Moment hierarchy for a compass-type model on the Lieb lattice, K = −1

Spins 1/2 with Pauli matrices σ = (X, Y, Z) sit on the infinite Lieb lattice (a square lattice with an extra site on every bond). Its 2D cell has three sites (A, B1, B2), and B2(0,−1) is B2 shifted by (0,−1) cells. Each cell's four bonds are equivalent, with K = −1: x-bonds A–B1, A–B2(0,−1); y-bonds A–B1(−1,0), A–B2.
H = Σ K σᵞᵢσᵞⱼ counts each bond once. Here γ is the bond's own axis. Bound the ground-state energy per site, e.

Bounds are rounded outwards (lower ones down, upper ones up). Gaps and percentages come from the printed numbers.

Let k be the mean of ⟨σᵞσᵞ⟩ over the bonds. Then e = −(4/3)k. A symmetry that permutes the bonds' axes permutes X, Y and Z with them, by a rotation that includes time reversal if the permutation is odd. Squares give a first bound. Products are symmetrized, so that anticommuting strings cancel, and a string outside H is bounded by ±1.
Call A site 0 and B1, B2(0,−1), B2, B1(−1,0) sites 1 to 4, with T₁ = X₀X₁+X₀X₂+Y₀Y₃+Y₀Y₄. For V = −2.8 + T₁,
  0 ≤ V² = 7.84 − 5.6 T₁ + T₁².
On average T₁ = 4k and T₁² ≤ 8, so −22.4 k ≥ −15.84.
Multiplying by 5/84 gives e ≥ −0.9429.

Any state bounds e from above. These repeat a unit along the given cell vectors, perhaps with commuting or disjoint gates on top, so that interval arithmetic can evaluate them on the infinite lattice.
optimized unit | repeated by | e ≤
three unentangled spins | (1,0) (0,1) | −0.6666
three spins with 4 commuting gates exp(−iθSᶻSᶻ), one a bond, in local axes | (1,0) (0,1) | −0.7813
one 15-site cluster | (2,−1) (1,2) | −0.7607
one 15-site cluster joined by three 4-site gates | (2,−1) (1,2) | −0.7894

The matrix ⟨P†Q⟩ over any list of operators is positive semidefinite in every state. A ground state averaged over symmetries keeps its energy, so entries can be equated under translations and 4 point operations, and many vanish or coincide by spin symmetries and time reversal. Optimizing over the remaining entries, or moments, is a semidefinite program, whose dual certificate is verified in interval arithmetic. Lists are centred on A and B1, with 1 included, and reach is the sum of an operator's sites' distances from the centre, in bonds. For example, with A, B1, B2, B2(0,−1) as sites 0 to 3, the matrix's real part includes
P \ Q | X₀ | X₁ | X₃ | iZ₀Y₂
X₀ | 1 | k | k | k
X₁ | k | 1 | ⟨X₁X₃⟩ | 0
X₃ | k | ⟨X₁X₃⟩ | 1 | 0
iZ₀Y₂ | k | 0 | 0 | 1

rung | operators added (how many at each centre) | moments | e ≥ | relative gap to −0.7894 | seconds
1 | X, Y, Z to reach 1 (15+9); H's own bond strings to reach 1 (4+2) | 2 | −0.9429 | 19% | <0.1
2 | X, Y, Z to reach 8 (315+333); H's own bond strings to reach 15 (128+128) | 308 | −0.9429 | 19% | 0.6
3 | other Pauli strings on bonds to reach 15 (1024+1024) | 311 | −0.8729 | 11% | 0.7
4 | products of spins two steps apart to reach 14 (2034+1935) | 623 | −0.8447 | 7.0% | 2
5 | three-spin products to reach 17 (3294+3591) | 981 | −0.8206 | 4.0% | 8
6 | three-spin products to reach 23 (6102+6507) | 1253 | −0.8205 | 3.9% | 16
Three-spin products live on connected triples.

Starting from rung 5's −0.8206, each group of operators is either dropped or extended by one shell:
operators | e ≥ if dropped | next reach (how many) | moments | e ≥ if extended
X, Y, Z | −0.8209 | not run | – | –
H's own bond strings | −0.8263 | not run | – | –
other Pauli strings on bonds | −0.8209 | not run | – | –
products of spins two steps apart | −0.8244 | not run | – | –
three-spin products | −0.8447 | 18 (4482+4185) | 1078 | −0.8206
Dropping three-spin products costs most, 0.0241 or 77% of that rung's gap. Adding other Pauli strings on bonds gained 0.07 at first, but only 0.0003 of that is lost by dropping them now.

Rung 6 raises the −0.9429 worked out above to −0.8205, with a separate certificate that isn't printed. So −0.8205 ≤ e ≤ −0.7894, which is 0.1228 to 0.1539 below the unentangled state's −0.6666. Diagonalizing 12 sites with periods (2,0) (0,2) gives an uncertified −0.8036.